12 particles with the Gaussian core exp(−2r²) in a periodic 2D cell

12 identical classical particles lie in a periodic cell of area 12, which is a 1 : 2 rectangle. They and their images interact by v(r) = exp(−2r²). Enclose e₀, the least value of the energy per particle e.

Bounds, including those on the frustration, are rounded outwards (lower ones down, upper ones up). Gaps come from the printed bounds.

The edges are 2.449, 4.899, and the wave exp(2πik·x) with indices (n₁ n₂) has k² = q/24, where q = 4n₁² + n₂². Take Ewald's split v = s + w with w = v and s = 0, as this Gaussian is wide, and let a hat denote the Fourier transform. Then e = b + ½ Σ s(r) + ½ Σ m ŵ(k). The first sum is over a particle's partners and images, averaged over particles, and the second over k ≠ 0, with m = |Σ exp(2πik·x)|²/144. The constant is b = [ŵ(0) − w(0)]/2 = 0.2853981634. Both sums are nonnegative, so e₀ ≥ 0.2853.

A Bravais lattice fits if its reciprocal basis has integer indices with determinant ±12. The best found are:
basis | q | first three r (partners) | ½ Σ m ŵ | e, at most
(2 3) (2 −3) | 25, 25 | 1.021 (4), 1.225 (2), 1.633 (2) | 0.019355845 | 0.304754009
(1 4) (2 −4) | 20, 32 | 0.913 (2), 1.155 (2), 1.225 (2) | 0.028853 | 0.31426
(2 −2) (1 5) | 20, 29 | 0.913 (2), 1.099 (2), 1.369 (2) | 0.02993 | 0.3154
(2 1) (0 6) | 17, 36 | 0.842 (2), 1.225 (2), 1.307 (2) | 0.0490 | 0.3344
None of 304 numerical descents beats the first.

Following Delsarte and Yudin, move a function g(x) = Σ g_k cos(2πk·x)/12 from the first sum to the second. Both stay nonnegative if g lies below s summed over images and g_k ≥ −ŵ(k), and the bound rises by [g₀ − g(0)]/2. Linear programs find g, and Taylor bounds on boxes prove the inequality. Gaps are relative to the 0.0194 between b and the upper bound. Unused waves have g_k = 0, so their ½ Σ m ŵ is dropped, which is listed for the best trial on the same scale. The relaxed (dual) optimum can give an unused wave an impossible m ≤ −0.002, and the first with k² < 5.5 is named.
q up to | waves | lower bound | gap | dropped | violated | seconds
8 | 14 | no gain | – | 100% | – | 0.03
16 | 24 | no gain | – | 100% | m(3 2) = −0.016 | 0.03
25 | 42 | 0.29907 | 29% | 5.0% | m(3 0) = −0.089 | 0.2
53 | 88 | 0.304370 | 2.0% | under 0.1% | m(2 7) = −0.16 | 0.3
80 | 128 | 0.304753973 | 0.00019% | under 0.1% | – | 0.2 (second of two passes)
So 0.304753973 ≤ e₀ ≤ 0.304754009. The smallest gaps also reflect the solver's tolerance, which tightens from row to row.

Some waves of the best certificate, with m averaged over those related by symmetry (uncertified; 0 means zero within the solvers' tolerance):
indices | number | q | k | ŵ | ŵ + g_k | m, relaxed | m, trial
(0 1) | 2 | 1 | 0.204 | 1.28 | 1.14 | 0 | 0
(0 2) | 2 | 4 | 0.408 | 0.690 | 0.583 | 0 | 0
(1 0) | 2 | 4 | 0.408 | 0.690 | 0.580 | 0 | 0
(0 3) | 2 | 9 | 0.612 | 0.247 | 0.183 | 0 | 0
(1 3) | 4 | 13 | 0.736 | 0.108 | 0.0589 | 0 | 0
(0 4) | 2 | 16 | 0.816 | 0.0585 | 0.0279 | 0 | 0
(2 0) | 2 | 16 | 0.816 | 0.0585 | 0.0147 | 0 | 0
(2 1) | 4 | 17 | 0.842 | 0.0476 | 0.0105 | 0 | 0
(1 4) | 4 | 20 | 0.913 | 0.0257 | 0.0018 | 0 | 0
(2 2) | 4 | 20 | 0.913 | 0.0257 | 2.1×10⁻⁶ | 0 | 0
(0 5) | 2 | 25 | 1.021 | 0.00920 | 1.1×10⁻⁶ | 0 | 0
(2 3) | 4 | 25 | 1.021 | 0.00920 | 0 | 1 | 1
(1 5) | 4 | 29 | 1.099 | 0.00404 | 8.0×10⁻⁷ | 0 | 0
(2 4) | 4 | 32 | 1.155 | 0.00218 | 5.7×10⁻⁶ | 0 | 0
(0 6) | 2 | 36 | 1.225 | 0.000958 | 0 | 1 | 1
(3 0) | 2 | 36 | 1.225 | 0.000958 | 6.6×10⁻⁶ | 0 | 0
(3 1) | 4 | 37 | 1.242 | 0.000780 | 1.4×10⁻⁶ | 0 | 0
(1 6) | 4 | 40 | 1.291 | 0.000421 | 0.00273 | 0 | 0
(3 2) | 4 | 40 | 1.291 | 0.000421 | 5.9×10⁻⁷ | 0 | 0
(2 5) | 4 | 41 | 1.307 | 0.000343 | 0.0018 | 0 | 0

The infinite triangular crystal has e = 0.301193943. This cell provably frustrates it, by between 0.00356 and 0.00357 per particle.